Relaxation rate of a facilitated spin chain with a softened constraint

In equilibrium the sites of an infinite chain independently hold 0 or 1, with probabilities 2/3 and 1/3. Site i is redrawn at rate 1 if at least one of the sets {i − 1, i + 2}, {i + 1, i + 2} and {i + 1, i + 3} holds only 1's, and at rate 1/10 otherwise. Bound the generator's gap Δ.

All bounds are rounded outwards (lower ones down, upper ones up). The percentage width comes from the printed bounds, as does the percentage after “at least”, which is rounded down.

Minus the generator is H = Σhᵢ, where hᵢ = g(1 − average over site i), and the rate g depends on the context, which is written with a dot for that site. Comparison with independent sites gives Δ ≥ 1/10.

On 2 free sites (in parentheses) between fixed ones, the slowest blocks of H are
0(00,01,10,11)000 (and 3 more with this spectrum): [[2,−1,−1,0], [−2,3,0,−1], [−2,0,3,−1], [0,−2,−2,4]]/30, eigenvalues 0, 1/10 (×2), 1/5
0(00,01,10,11)010 (and 3 more with this spectrum): [[2,−1,−1,0], [−2,12,0,−10], [−2,0,12,−10], [0,−20,−20,40]]/30, characteristic polynomial x(5x − 2)(5x² − 9x + 1), eigenvalues 0, (9 − √61)/10, 2/5, (9 + √61)/10
0(00,01,10,11)100: [[2,−1,−1,0], [−2,12,0,−10], [−2,0,3,−1], [0,−20,−2,22]]/30, characteristic polynomial x(10x − 1)(50x² − 60x + 7), eigenvalues 0, 1/10, (6 − √22)/10, (6 + √22)/10
0(00,01,10,11)101 (and 2 more with this spectrum): [[11,−10,−1,0], [−20,30,0,−10], [−2,0,12,−10], [0,−20,−20,40]]/30, characteristic polynomial x(x − 1)(10x² − 21x + 5), eigenvalues 0, (21 − √241)/20, 1, (21 + √241)/20
1(00,01,10,11)100: [[11,−1,−10,0], [−2,12,0,−10], [−20,0,21,−1], [0,−20,−2,22]]/30, eigenvalues 0, 1/10, 1, 11/10

On 3 free sites, the slowest blocks of H are
0(000,001,010,011,100,101,110,111)000 (and 1 more with this spectrum): [[3,−1,−1,0,−1,0,0,0], [−2,4,0,−1,0,−1,0,0], [−2,0,4,−1,0,0,−1,0], [0,−2,−2,14,0,0,0,−10], [−2,0,0,0,4,−1,−1,0], [0,−2,0,0,−2,5,0,−1], [0,0,−2,0,−2,0,5,−1], [0,0,0,−20,0,−2,−2,24]]/30, characteristic polynomial x(10x − 1)²(5x − 1)²(250x³ − 375x² + 110x − 8), eigenvalues 0, 1/10 (×2), 0.113, 1/5 (×2), 0.249, …
0(000,001,010,011,100,101,110,111)100: [[3,−1,−1,0,−1,0,0,0], [−2,13,0,−10,0,−1,0,0], [−2,0,13,−1,0,0,−10,0], [0,−20,−2,32,0,0,0,−10], [−2,0,0,0,13,−1,−10,0], [0,−2,0,0,−2,14,0,−10], [0,0,−20,0,−20,0,41,−1], [0,0,0,−20,0,−20,−2,42]]/30, eigenvalues 0, 1/10, 0.145, 0.336, 0.442, …

Upper bounds. A test function Σₓe^(ikx)uₓ gives Δ ≤ f/S, its Dirichlet form over its variance, per site. Below, [w] is 1 where the string w occurs and 0 elsewhere. For u = [000] at k = 0, f sums probability × rate × |change|² over one direction of each move that contributes: 00(1→0)00 16/243 × 1/15 × 9; 00(1→0)01 8/243 × 1/15 × 4; 00(1→0)100 16/729 × 1/15 × 1; 00(1→0)101 8/729 × 2/3 × 1; 00(1→0)11 4/243 × 2/3 × 1; 10(1→0)00 8/243 × 1/15 × 4; 10(1→0)01 4/243 × 1/15 × 1; 1(1→0)00 4/81 × 1/15 × 1. S is the Fourier sum of the covariances at all distances, and both come from unrounded values. The best few distinct bounds from each length of string, with k the best multiple of π/2 or π/3 for each u:
u | mean | covariance at distance 0, 1, … | k | S | f | Δ ≤
[0] | 2/3 | 2/9 | 0 | 2/9 | 2/27 | 1/3
[00] | 4/9 | 20/81, 8/81 | 0 | 4/9 | 4/45 | 1/5
[01] | 2/9 | 14/81, −4/81 | 0 | 2/27 | 2/81 | 1/3
[000] | 8/27 | 152/729, 80/729, 32/729 | 0 | 376/729 | 296/3645 | 37/235
[100] | 4/27 | 92/729, −16/729, −16/729 | π/2 | 124/729 | 172/3645 | 43/155
[0000] | 16/81 | 1040/6561, 608/6561, 320/6561, 128/6561 | 0 | 3152/6561 | 520/6561 | 65/394
[00000] | 32/243 | 0.114, 0.0704, 0.0412, 0.0217, … | 0 | 7840/19683 | 21056/295245 | 94/525
[000000] | 64/729 | 0.0801, 0.0508, 0.0313, 0.0183, … | 0 | 0.308 | 0.0606 | 0.197
Optimizing u on 2, 3, 7, 9 sites (2, 4, 64, 256 parameters, 0.5 s) gives Δ ≤ 0.187, 0.156, 0.1410, 0.14066 at k = 0.

Lower bounds. Let εₘ be the least nonzero level of m consecutive terms with the worst fixed boundary. Terms more than 3 apart commute, so their products are ≥ 0, and ‖h‖ ≤ 1. Squaring the block and adding its translates, as Knabe did, then gives Δ ≥ (mεₘ − 3²)/(m − 3), which no length below makes positive. More flexibly, a semidefinite program makes Σᵢⱼhᵢhⱼ/(m − |i − j|) − γΣhᵢ/m + Y⊗1 − 1⊗Y ≥ 0 on the block, where Y acts on the excited states of m − 1 terms, within each class of strings that they connect. Over all translates Y cancels and only distant products are missing, so H² ≥ γH and Δ ≥ γ.
m | largest matrix | εₘ ≥ | that boundary | unknowns in Y | γ | seconds
4 | 16 | 1/10 | 0…000 | 448 | 0.108 | 0.2
5 | 32 | 1/10 | 0…000 | 1920 | 0.1373 | 2
6 | 64 | 1/10 | 0…000 | 7936 | 0.13987 | 72
7 | 128 | 0.099999 | 0…000 | – | not run | 0.1
8 | 256 | 0.099999 | 0…000 | – | not run | 0.4

What mattered at m = 5. Each version of that inequality is limited by a worst block state (uncertified), whose products at distance 0, 1, … add up to about the best γ, in units of its energy. With Y = 0 it has 2, 75, 4, 11, 8% of its energy on successive terms (averaged over degenerate states), whereas Y forces equal shares.
version | % of its energy in the leading contexts | products by distance | γ
Y = 0 | 0·101: 14, 0·000: 13, 0·110: 12, 1·011: 9, the rest: 52 | 0.624, −0.115, −0.212, −0.301, 0.0003 | none
no products beyond distance 3 | 0·000: 35, 0·001: 11, 1·000: 11, 0·100: 10, the rest: 33 | 0.236, −0.055, −0.040, −0.017 | 0.124
full | 0·000: 38, 0·001: 14, 0·010: 11, 0·100: 9, the rest: 28 | 0.218, −0.056, −0.022, −0.010, 0.007 | 0.1373

So 0.13987 ≤ Δ ≤ 0.14066, a width of 0.56% of the upper bound. The level ε₈ ≤ 0.100001, with ≈0, ≈0, ≈0, ≈0, ≈0, ≈0, 40, 60% of its energy on successive terms (averaged over its degenerate states), lies at least 28% below Δ: the ends put it inside the bulk gap.